Confining the equilibrium size of ¹Σ⁺ in two electrons on charges 3/2, 3/2 and 3/4 (line)

Two electrons move in the continuum around fixed point charges: X(1), X(2) and X(3) lie on a line in that order, with spacing R. In atomic units Ĥ = h₁ + h₂ + 1/r₁₂ + C/R, with h = −∇²/2 − (3/2)/r_X(1) − (3/2)/r_X(2) − (3/4)/r_X(3). Here C/R is the centres' exact repulsion, so C is (9/8)/1 + (9/4)/1 + (9/8)/2 = 3.9375. The point group is C∞v, of whose rotations about the z axis only multiples of 45° are used to sort the states. E(R) is the lowest level in ¹Σ⁺ (totally symmetric). Where is its minimum, with the shape held fixed?

Bounds are rounded outwards (lower ones down, upper ones up), and each chord's constant term comes from its rounded slope. Gaps and the percentage come from the printed numbers, and the gaps are rounded up.

At each size, h is replaced by certified lower bounds on its levels, and 1/r₁₂ by the smaller (Q r₁₂ Q)⁻¹ on a set Q of orbital pairs. That is Bazley's lower bound on E, and it also gives a ρ below the next level. A normalized ψ of K correlated Gaussians gives the upper bound λ, with residual r = (Ĥ − λ)ψ. For a shift c that makes Ĥ + c positive, (Ĥ − E)(Ĥ − ρ)/(Ĥ + c) ≥ 0. This weighted form of Temple's inequality puts E within the gap μ(ρ + c)/(ρ − λ) of λ, for a certified μ ≥ ⟨r|(Ĥ + c)⁻¹|r⟩, rounded up far enough to cover the rounding of λ. An uncertified scan with a small basis locates the well and guides the choice of sizes. At R = 1.84, where ρ = −1.432 and c = 6.261:

K | λ | weighted gap
8 | −1.986 | 0.0525·4.829/0.554 ≤ 0.458
16 | −2.006 | 0.0139·4.829/0.574 ≤ 0.117
32 | −2.0113 | 0.00281·4.829/0.5793 ≤ 0.0235
64 | −2.01232 | 0.000366·4.829/0.58032 ≤ 0.00305
128 | −2.012456 | 3.16×10⁻⁵·4.829/0.580456 ≤ 0.000263
256 | −2.0124670 | 3.10×10⁻⁶·4.829/0.5804670 ≤ 0.0000258

The well's lowest upper bound is U = −2.0124670, at R = 1.84. Other sizes, each with its own c, can do with fewer Gaussians where they lie well above that:

R | Bazley | ρ | K | λ | weighted gap | best lower bound L | seconds
0.5 | 0.0527 | 2.212 | 8 | 0.142 | 0.0468·10.437/2.070 ≤ 0.236 | 0.0527 | 6.6
1.1 | −1.8969 | −0.812 | 32 | −1.8473 | 0.00267·5.809/1.0353 ≤ 0.0150 | −1.8623 | 6.7
1.5 | −2.0334 | −1.265 | 128 | −1.995177 | 3.03×10⁻⁵·5.11/0.730177 ≤ 0.000213 | −1.995390 | 17
1.68 | −2.0419 | −1.371 | 128 | −2.009672 | 3.12×10⁻⁵·4.886/0.638672 ≤ 0.000239 | −2.009911 | 16
1.76 | −2.0395 | −1.399 | 256 | −2.0118832 | 2.87×10⁻⁶·4.964/0.6128832 ≤ 0.0000233 | −2.0119065 | 34
1.798 | −2.0393 | −1.415 | 256 | −2.0123281 | 3.09×10⁻⁶·4.796/0.5973281 ≤ 0.0000249 | −2.0123530 | 31
1.815 | −2.0389 | −1.422 | 256 | −2.0124252 | 2.86×10⁻⁶·4.809/0.5904252 ≤ 0.0000233 | −2.0124485 | 34
1.84 | −2.0394 | −1.432 | 256 | −2.0124670 | 3.10×10⁻⁶·4.829/0.5804670 ≤ 0.0000258 | −2.0124928 | 43
1.86 | −2.0418 | −1.443 | 256 | −2.0124227 | 2.89×10⁻⁶·4.841/0.5694227 ≤ 0.0000246 | −2.0124473 | 44
1.877 | −2.0380 | −1.446 | 256 | −2.0123360 | 3.11×10⁻⁶·4.857/0.5663360 ≤ 0.0000267 | −2.0123627 | 35
1.91 | −2.0378 | −1.457 | 256 | −2.0120551 | 2.87×10⁻⁶·4.882/0.5550551 ≤ 0.0000253 | −2.0120804 | 27
1.98 | −2.0348 | −1.479 | 256 | −2.0110706 | 2.98×10⁻⁶·4.733/0.5320706 ≤ 0.0000266 | −2.0110972 | 32
2.1 | −2.0293 | −1.511 | 128 | −2.008663 | 3.08×10⁻⁵·4.814/0.497663 ≤ 0.000298 | −2.008961 | 14
2.3 | −2.0219 | −1.557 | 128 | −2.004560 | 2.89×10⁻⁵·4.732/0.447560 ≤ 0.000306 | −2.004866 | 14
2.38 | −2.0187 | −1.571 | 128 | −2.003346 | 2.85×10⁻⁵·4.775/0.432346 ≤ 0.000315 | −2.003661 | 12
2.55 | −2.0152 | −1.598 | 256 | −2.0021519 | 2.65×10⁻⁶·4.858/0.4041519 ≤ 0.0000319 | −2.0021838 | 35
2.6 | −2.0141 | −1.605 | 128 | −2.002192 | 2.61×10⁻⁵·4.881/0.397192 ≤ 0.000321 | −2.002513 | 11
2.75 | −2.0136 | −1.623 | 128 | −2.003479 | 2.26×10⁻⁵·4.746/0.380479 ≤ 0.000282 | −2.003761 | 14
2.9 | −2.0144 | −1.636 | 128 | −2.006375 | 2.11×10⁻⁵·4.807/0.370375 ≤ 0.000274 | −2.006649 | 12
3.07 | −2.0181 | −1.643 | 256 | −2.0113008 | 1.68×10⁻⁶·4.875/0.3683008 ≤ 0.0000223 | −2.0113231 | 29
3.14 | −2.0190 | −1.646 | 256 | −2.0137299 | 1.42×10⁻⁶·4.901/0.3677299 ≤ 0.0000190 | −2.0137489 | 28
3.8 | −2.0441 | −1.650 | 32 | −2.04163 | 0.000688·5.114/0.39163 ≤ 0.00899 | −2.0441 | 4.4

Scaling lengths by R turns R²Ĥ into a kinetic energy plus R times a fixed potential, so R²E is concave and lies above its chords. Between sizes a and b, R²(E − U) is therefore at least its own chord less |U|(R − a)(b − R). Give each size with L > U the reach w = R√((L − U)/|U|), rounded down. By Cauchy–Schwarz, E stays above U between two sizes whose reaches add up to more than the step between them:

R | L − U | w | w + next w, against the step
0.5 | 2.0651670 | 0.506 | 0.806 > 0.6
1.1 | 0.1501670 | 0.3 | 0.438 > 0.4
1.5 | 0.0170770 | 0.138 | 0.1978 > 0.18
1.68 | 0.0025560 | 0.0598 | 0.0891 > 0.08
1.76 | 0.0005605 | 0.0293 | 0.0428 > 0.038
1.798 | 0.0001140 | 0.0135 | 0.019 > 0.017
1.815 | 0.0000185 | 0.0055 | —
1.84 | −0.0000258 | no reach | —
1.86 | 0.0000197 | 0.00581 | 0.01931 > 0.017
1.877 | 0.0001043 | 0.0135 | 0.0399 > 0.033
1.91 | 0.0003866 | 0.0264 | 0.078 > 0.07
1.98 | 0.0013698 | 0.0516 | 0.1392 > 0.12
2.1 | 0.0035060 | 0.0876 | 0.2286 > 0.2
2.3 | 0.0076010 | 0.141 | 0.298 > 0.08
2.38 | 0.0088060 | 0.157 | 0.339 > 0.17
2.55 | 0.0102832 | 0.182 | 0.364 > 0.05
2.6 | 0.0099540 | 0.182 | 0.362 > 0.15
2.75 | 0.0087060 | 0.18 | 0.335 > 0.15
2.9 | 0.0058180 | 0.155 | 0.2281 > 0.17
3.07 | 0.0011439 | 0.0731 | —
3.14 | −0.0012819 | no reach | —
3.8 | −0.0316330 | no reach | —

For small R, uniting the centres and dropping the electrons' repulsion (1s², charge 15/4) gives E ≥ −14.0625 + 3.9375/R, which is at least −0.94 up to R = 0.3. Its reach there is 0.219, and 0.725 > 0.2 joins it to R = 0.5. Over R ≤ 3.07, then, E is lowest between R = 1.815 and 1.86 (±1.2%), which proves a local minimum. The chords there, rounded down to R²E ≥ 6.7316617 − 7.3614986R and 6.8730735 − 7.4383528R, keep E above −2.012567 and −2.012531, so that minimum is in [−2.012567, −2.0124670]. E is at least −2.0021838 at R = 2.55 and down to −2.04163 or less at 3.8, so a barrier separates the well from the latter size. Scaling a trial function of kinetic energy T from its own size a gives E(R) ≤ T(a/R)² + (λ − T)(a/R). That is weakest between R = 2.38 and 2.55, where T = 1.9727 and 1.9998, and keeps E below −1.999 all the way. So the barrier is between 0.0102832 and 0.013567 high. The minimum is at least 0.237433 above separated centres with one 1s electron on a charge 3/2 and one 1s electron on another charge 3/2 (−9/8 − 9/8 = −2.25). Bazley's bounds alone do not exceed U on both sides, at these sizes.